Cutting a C₁₄H₁₄ non-Kekulé diradical with one hexagon into fragments: lower bounds in the Hubbard model

The molecule is C₁₄H₁₄, with the SMILES [CH2]C(=C)C1=C(C([CH2])=C)C(=C)C=CC1=C. Its 14 carbons, numbered in that order, have one π orbital each, and the 14 bonds are 1–2–3, 4–5–6–7, 9–10, 11–12–13–14, 2–4, 4–13, 5–9, 6–8 and 9–11. The Hamiltonian is H = −t Σ hᵢⱼ + U Σ nᵢ↑nᵢ↓, where hᵢⱼ = Σσ (c†ᵢσ cⱼσ + h.c.) hops along a bond. Here t = 1 and U = 6, so energies are in units of t.

We bound E₀, the lowest energy of this finite lattice model with 14 π electrons, using interacting pieces of at most six atoms.

Bounds are rounded outwards (lower ones down, upper ones up, after a tiny safety margin that can shift even round values). Gaps and percentages come from the printed numbers.

From above, the best determinant found, which breaks spin symmetry with |n↑ − n↓| up to 0.95, gives −4.487 and a matrix-product state of bond dimension 200 gives E₀ ≤ −5.606, with a hopping energy of −10.2. For a lower bound, put xᵢ = nᵢ − 1 and qᵢ = xᵢ²/2. Since Σxᵢ = 0, the on-site terms equal 6Σqᵢ. If H is cut into pieces, E₀ is at least the sum of their lowest eigenvalues, each taken over all electron numbers N and spins S (Anderson's bound).

Start with the hexagons with linking pieces. A linking piece is a bond that those rings miss, with its neighbours if that makes at most six. Each term is shared equally among those of the five pieces that contain it. Like pieces share a row.

piece | how many | N, S | energy ≥
−(h₁₂ + h₂₃ + h₂₄) − (1/3)(h₄₅ + h₄,₁₃) + 6(q₁ + q₂ + q₃) + (3/2)(q₄ + q₅) + 2q₁₃ | 2 | 6, 0 | −1.683
−(1/3)(h₄₅ + h₄,₁₃ + h₅₉) − (1/2)(h₉,₁₁ + h₁₂,₁₃) − h₁₁,₁₂ + (3/2)(q₄ + q₅) + 2(q₉ + q₁₃) + 3(q₁₁ + q₁₂) | 1 | 6, 0 | −1.825
−(1/3)h₄,₁₃ − (1/2)h₁₂,₁₃ − h₁₃,₁₄ + (3/2)q₄ + 3q₁₂ + 2q₁₃ + 6q₁₄ | 2 | 4, 1 | −1.003

So E₀ ≥ −2×1.683 − 1.825 − 2×1.003 = −7.197. The pieces' ground states disagree: ⟨h₄,₁₃⟩ is 0.44 in {4, 12, 13, 14} but 1.02 in {4, 5, 9, 11, 12, 13} (the symmetry-averaged trial state has 0.59), and ⟨q₁₁⟩ is 0.023 in {5, 9, 10, 11} but 0.118 in {4, 5, 9, 11, 12, 13} (the trial state has 0.060). Moving a little of a term to the piece where it contributes the higher energy raises the sum.

The next table tunes the shares, then adds a free-electron piece that spans the whole graph (its minimum is −Σ|one-electron levels|), and then lets overlapping pieces trade terms Sᵢ·Sⱼ, xᵢxⱼ and longer hops that cancel in the sum. A piece that lies inside a larger one is dropped.

pieces | how many | atoms in each | equal | tuned | free piece | trades | gap/hopping energy | seconds
bonds | 14 | 2 | −14.368 | −14.001 | −11.943 | −11.943 | 62% | 1
stars (an atom and its neighbours) | 8 | 3–4 | −7.752 | −6.396 | −6.396 | −6.355 | 7.3% | 1.4
connected triples | 20 | 3 | −9.239 | −8.274 | −8.274 | −8.114 | 25% | 3.3
hexagons with linking pieces | 5 | 4–6 | −7.197 | −6.122 | −6.122 | −6.027 | 4.1% | 12
connected sets of four | 31 | 4 | −9.276 | −6.343 | −6.343 | −6.223 | 6.0% | 11
bonds with all their neighbours | 8 | 4–6 | −7.757 | −6.020 | −6.020 | −5.953 | 3.4% | 23

For the bonds with all their neighbours, the three steps remove 81%, 0% and 3% of the equal shares' gap.

Here is a whole certificate on the bonds with all their neighbours, with the shares from the column “tuned” rounded. Copies are images under the symmetries of H. A piece's slack is its mean in the symmetry-averaged trial state less its bound.

piece | copies | N, S | energy ≥ | slack
−(h₁₂ + h₂₃) − 0.92h₂₄ − 0.37h₄₅ − 0.31h₄,₁₃ + 6(q₁ + q₃) + 6.01q₂ + 4.4q₄ + 0.12q₅ − 0.05q₁₃ | 2 | 6, 0 | −1.501 | 0.092
−0.01(h₂₄ + h₅₆) − 0.04h₄₅ − 0.02(h₄,₁₃ + h₅₉) + 0.23(q₄ + q₅) + 0.01(q₉ + q₁₃) | 1 | 6, 0 | −0.044 | 0.011
−0.07h₂₄ − 0.11(h₄₅ + h₁₂,₁₃) − 0.23h₄,₁₃ − 0.2h₁₃,₁₄ − 0.01q₂ + 1.3q₄ + 0.06q₅ + 0.04q₁₂ + 1.2q₁₃ + 1.18q₁₄ | 2 | 6, 0 | −0.314 | 0.037
−0.44h₄,₁₃ − 0.5h₁₁,₁₂ − 0.89h₁₂,₁₃ − 0.8h₁₃,₁₄ − 0.11q₄ + 0.53q₁₁ + 5.42q₁₂ + 4.84q₁₃ + 4.82q₁₄ | 2 | 4, 0 or 6, 0 | −1.180 | 0.078
0.01(q₁₁ + q₁₂) | 1 | 2, 0 or 2, 1 | −0.001 | 0.002

So E₀ ≥ −2×1.501 − 0.044 − 2×0.314 − 2×1.180 − 0.001 = −6.035. The slacks of all copies add up to 0.427, which is this certificate's gap up to rounding, and 43% of that lies in the piece on {1, 2, 3, 4, 5, 13} and its image. The best entry in the table of all the cuts gives −5.953 ≤ E₀ ≤ −5.606.